Bounds on the addition energy of a complete bipartite graph of 2 and 4 sites in the Hubbard model

The six sites have one orbital each, and the eight bonds are 2–3, 1–3, 1–4, 1–5, 1–6, 2–4, 2–5 and 2–6. The Hamiltonian is H = −t Σ hᵢⱼ + U Σ nᵢ↑nᵢ↓, where hᵢⱼ = Σσ (c†ᵢσ cⱼσ + h.c.) hops along a bond. Here t = 1 and U = 4, so energies are in units of t.

E(N) is the lowest energy of this finite lattice model with N electrons and any spin. We bound Δ = E(5) + E(3) − 2E(4).

Bounds are rounded outwards (lower ones down, upper ones up). Differences and percentages come from the printed numbers.

The one-electron levels are ±2.8284 and 0 (four times), so four free electrons leave an open shell, with two in the four orbitals at 0.

energy | N = 3 | N = 4 | N = 5 | second difference
free electrons | −5.6568 | −5.6568 | −5.6568 | 0.0000
least interaction energy | 0 | 0 | 0 | 0
best determinant found (upper bounds) | −4.591 | −4.324 | −3.727 | 0.330
numerical eigenvector (upper bounds) | −4.910 | −4.692 | −4.039 | 0.435

The numerical eigenvectors have spins 1/2, 0 and 3/2. To prove Δ > 0, lower bounds on E(3) and E(5) must add up to more than 2×(−4.692) = −9.384. For each N we minimize ⟨H⟩ over moments for which ⟨A†B⟩ is a positive semidefinite matrix and ⟨A†(Σnᵢ − N)⟩ = 0, averaging over the 48 permutations of the sites that preserve H, and verify the dual solution in interval arithmetic. For N = 3 and 5 every multiplet has a member with total Sᶻ = ½, so that is fixed too. Operators that lead to an impossible sector are set to annihilate the state. Rung 0 draws A and B from 1, cᵢσ, nᵢ, nᵢ↑nᵢ↓, cᵢ↑cᵢ↓ and the spins Sᵢ, and each later rung adds a family, all together with adjoints, spin-rotated images and i ↔ j.

rung | added | most moments | seconds | E(3) ≥ | E(4) ≥ | E(5) ≥ | Δ ≥ | Δ ≤
0 | – | 39 | 0.1 | −5.657 | −5.657 | −5.657 | −1.930 | 2.365
1 | nᵢ↓cᵢ↑ on the 6 sites | 53 | 0.1 | −5.040 | −5.132 | −4.876 | −0.532 | 1.315
2 | Sᶻᵢcⱼ↑ + S⁻ᵢcⱼ↓ on the 8 bonds | 89 | 0.3 | −4.996 | −4.858 | −4.471 | −0.083 | 0.767
3 | Sᶻᵢcₖ↑ + S⁻ᵢcₖ↓ on the 7 pairs i, k two bonds apart | 120 | 0.3 | −4.925 | −4.718 | −4.197 | 0.262 | 0.487
4 | c†c and cc on all 15 pairs (the D, Q and G conditions) | 151 | 0.6 | −4.911 | −4.701 | −4.159 | 0.314 | 0.453
5 | nᵢcⱼ↑ on the 8 bonds | 187 | 0.9 | −4.911 | −4.701 | −4.150 | 0.323 | 0.453
6 | c†ⱼ↓cᵢ↑cᵢ↓ on the 8 bonds | 228 | 0.9 | −4.911 | −4.693 | −4.137 | 0.336 | 0.437
7 | the spin-½ parts of c†cc, one factor per site, on the 16 connected triples | 305 | 4.2 | −4.911 | −4.693 | −4.054 | 0.419 | 0.437

Rung 3 is the first to prove Δ > 0. By the last, four electrons are favoured over both 3 and 5 for every chemical potential between −4.692 + 4.911 = 0.219 and −4.054 + 4.692 = 0.638. Rung 6 shows that the determinants' 0.330 is too low. The last brackets on the three energies are 0.001, 0.001 and 0.015 wide, which makes that on Δ 0.018 wide, or 4.1% of the trial states' |Δ|.

Rung 7 gives these bounds when it is told less about the sector.

rung 7 with | E(3) ≥ | E(4) ≥ | E(5) ≥ | Δ ≥ | Δ ≤
no condition on Sᶻ | −4.912 | −4.693 | −4.059 | 0.413 | 0.437
only ⟨Σnᵢ⟩ = N | −4.940 | −4.693 | −4.085 | 0.359 | 0.437

These are some of the last rung's uncertified moments, with the symmetry-averaged trial states' in brackets.

moment | N = 3 | N = 4 | N = 5
⟨n₁⟩ | 0.486 (0.486) | 0.494 (0.494) | 0.669 (0.594)
⟨n₃⟩ | 0.507 (0.507) | 0.753 (0.753) | 0.916 (0.953)
Σ⟨nᵢ↑nᵢ↓⟩ | 0.106 (0.106) | 0.128 (0.128) | 0.245 (0.264)

Around other electron numbers, rung 7 gives:

N | E(N) ≥ | E(N) ≤ | Δ ≥ | trial Δ | Δ ≤
2 | −5.174 | −5.173 | – | – | –
3 | −4.911 | −4.910 | −0.047 | −0.045 | −0.043
4 | −4.693 | −4.692 | 0.419 | 0.435 | 0.437
5 | −4.054 | −4.039 | 0.078 | 0.081 | 0.111
6 | −3.307 | −3.305 | 2.502 | 2.532 | 2.536
7 | −0.054 | −0.039 | 0.078 | 0.081 | 0.111
8 | 3.307 | 3.308 | – | – | –